Local energies for the Bose–Hubbard model on the complete bipartite graph of 3 + 4 sites

The bonds ⟨ij⟩ are 1–4, 1–5, 1–6, 1–7, 2–4, 2–5, 2–6, 2–7, 3–4, 3–5, 3–6, 3–7. N bosons have H = −Σ t(bᵢ†bⱼ + bⱼ†bᵢ) + Σ U nᵢ(nᵢ − 1)/2. Enclose the lowest eigenvalue E₀ for
  (a) N = 3; t = 2; U = 1
  (b) N = 3; t = 1; U = 3

Bounds are rounded outwards (lower ones down, upper ones up). Percentages come from the rounded numbers as printed.

(a) Use the symmetric wavefunction ψ of the N positions, labelled by the sites' occupations. A hop from a site with n bosons then carries a factor n. No off-diagonal element is positive, so by Perron–Frobenius some ground state is nonnegative and has every symmetry. Up to the site permutations (4 5 6 7), (1 2), (1 3) and (4 5), the amplitudes (with their weights) are ψ₁ on 3000000 (3), ψ₂ on 2100000 (18), ψ₃ on 2001000 (36), ψ₄ on 1110000 (6), ψ₅ on 1101000 (72), ψ₆ on 1002000 (36), ψ₇ on 1001100 (108), ψ₈ on 0003000 (4), ψ₉ on 0002100 (36), ψ₁₀ on 0001110 (24). The weight w counts the configurations that share an amplitude, times N!/Π nᵢ!. H is symmetric for the squared norm Σ wψ², and ⟨H⟩ = Σ wψ(Hψ)/Σ wψ². On the amplitudes, H acts as
  (Hψ)₁ = 3ψ₁ − 24ψ₃
  (Hψ)₂ = ψ₂ − 8ψ₃ − 16ψ₅
  (Hψ)₃ = −2ψ₁ − 4ψ₂ + ψ₃ − 4ψ₆ − 12ψ₇
  (Hψ)₄ = −24ψ₅
  (Hψ)₅ = −4ψ₂ − 2ψ₄ − 4ψ₆ − 12ψ₇
  (Hψ)₆ = −4ψ₃ − 8ψ₅ + ψ₆ − 2ψ₈ − 6ψ₉
  (Hψ)₇ = −4ψ₃ − 8ψ₅ − 4ψ₉ − 4ψ₁₀
  (Hψ)₈ = −18ψ₆ + 3ψ₈
  (Hψ)₉ = −6ψ₆ − 12ψ₇ + ψ₉
  (Hψ)₁₀ = −18ψ₇
The row sums are −21, −23, −21, −24, −22, −19, −20, −15, −17, −18, so E₀ ≥ −24 (Gershgorin).

For any positive ψ, the lowest level is a weighted average of the entry-by-entry ratios Hψ/ψ, as the overlap of ψ with that nonnegative ground state shows. So the least ratio is a lower bound (Barta), while ⟨H⟩ is an upper bound. ψ = (4, 5, 4, 6, 5, 4, 4, 3, 4, 4) gives Hψ = (−84, −107, −88, −120, −96, −82, −88, −63, −68, −72), with ratios −21, −21.4, −22, −20, −19.2, −20.5, −22, −21, −17, −18. The least gives E₀ ≥ −22, and ⟨H⟩ = (−1008 − 9630 − 12672 − 4320 − 34560 − 11808 − 38016 − 756 − 9792 − 6912)/(48 + 450 + 576 + 216 + 1800 + 576 + 1728 + 36 + 576 + 384) = −7193/355 ≤ −20.2619.

ψ = (16, 18, 15, 19, 16, 13, 14, 10, 12, 13) gives Hψ = (−312, −358, −309, −384, −330, −267, −288, −204, −234, −252), with ratios of about −19.5, −19.89, −20.6, −20.21, −20.625, −20.54, −20.57, −20.4, −19.5, −19.38. The least gives E₀ ≥ −165/8 = −20.625, and ⟨H⟩ = (−14976 − 115992 − 166860 − 43776 − 380160 − 124956 − 435456 − 8160 − 101088 − 78624)/(768 + 5832 + 8100 + 2166 + 18432 + 6084 + 21168 + 400 + 5184 + 4056) ≤ −20.3635.

Hence −20.625 ≤ E₀ ≤ −20.3635, a gap of 1.3% of the trial energy's depth below the best unsymmetrized configuration (at 0). Numerically (uncertified) E₀ ≈ −20.3704, so the lower bound has 97% of the slack.

(b) Now
  (Hψ)₁ = 9ψ₁ − 12ψ₃
  (Hψ)₂ = 3ψ₂ − 4ψ₃ − 8ψ₅
  (Hψ)₃ = −ψ₁ − 2ψ₂ + 3ψ₃ − 2ψ₆ − 6ψ₇
  (Hψ)₄ = −12ψ₅
  (Hψ)₅ = −2ψ₂ − ψ₄ − 2ψ₆ − 6ψ₇
  (Hψ)₆ = −2ψ₃ − 4ψ₅ + 3ψ₆ − ψ₈ − 3ψ₉
  (Hψ)₇ = −2ψ₃ − 4ψ₅ − 2ψ₉ − 2ψ₁₀
  (Hψ)₈ = −9ψ₆ + 9ψ₈
  (Hψ)₉ = −3ψ₆ − 6ψ₇ + 3ψ₉
  (Hψ)₁₀ = −9ψ₇
The row sums are −3, −9, −8, −12, −11, −7, −10, 0, −6, −9, so E₀ ≥ −12.

ψ = (2, 4, 3, 6, 5, 3, 4, 2, 3, 4) gives Hψ = (−18, −40, −31, −60, −44, −28, −40, −9, −24, −36), with ratios of about −9, −10, −10.33, −10, −8.8, −9.33, −10, −4.5, −8, −9. The least gives E₀ ≥ −31/3 ≥ −10.3334, and ⟨H⟩ = (−108 − 2880 − 3348 − 2160 − 15840 − 3024 − 17280 − 72 − 2592 − 3456)/(12 + 288 + 324 + 216 + 1800 + 324 + 1728 + 16 + 324 + 384) = −6345/677 ≤ −9.3722.

ψ = (7, 12, 10, 18, 14, 9, 12, 5, 8, 12) gives Hψ = (−57, −116, −91, −168, −132, −78, −116, −36, −75, −108), with ratios of about −8.14, −9.67, −9.1, −9.33, −9.43, −8.67, −9.67, −7.2, −9.375, −9. The least gives E₀ ≥ −29/3 ≥ −9.6667, and ⟨H⟩ = (−1197 − 25056 − 32760 − 18144 − 133056 − 25272 − 150336 − 720 − 21600 − 31104)/(147 + 2592 + 3600 + 1944 + 14112 + 2916 + 15552 + 100 + 2304 + 3456) ≤ −9.4010.

Hence −9.6667 ≤ E₀ ≤ −9.4010, a gap of 2.8% of the trial energy's depth below the best unsymmetrized configuration (at 0). Numerically E₀ ≈ −9.4089, so the lower bound has 97% of the slack.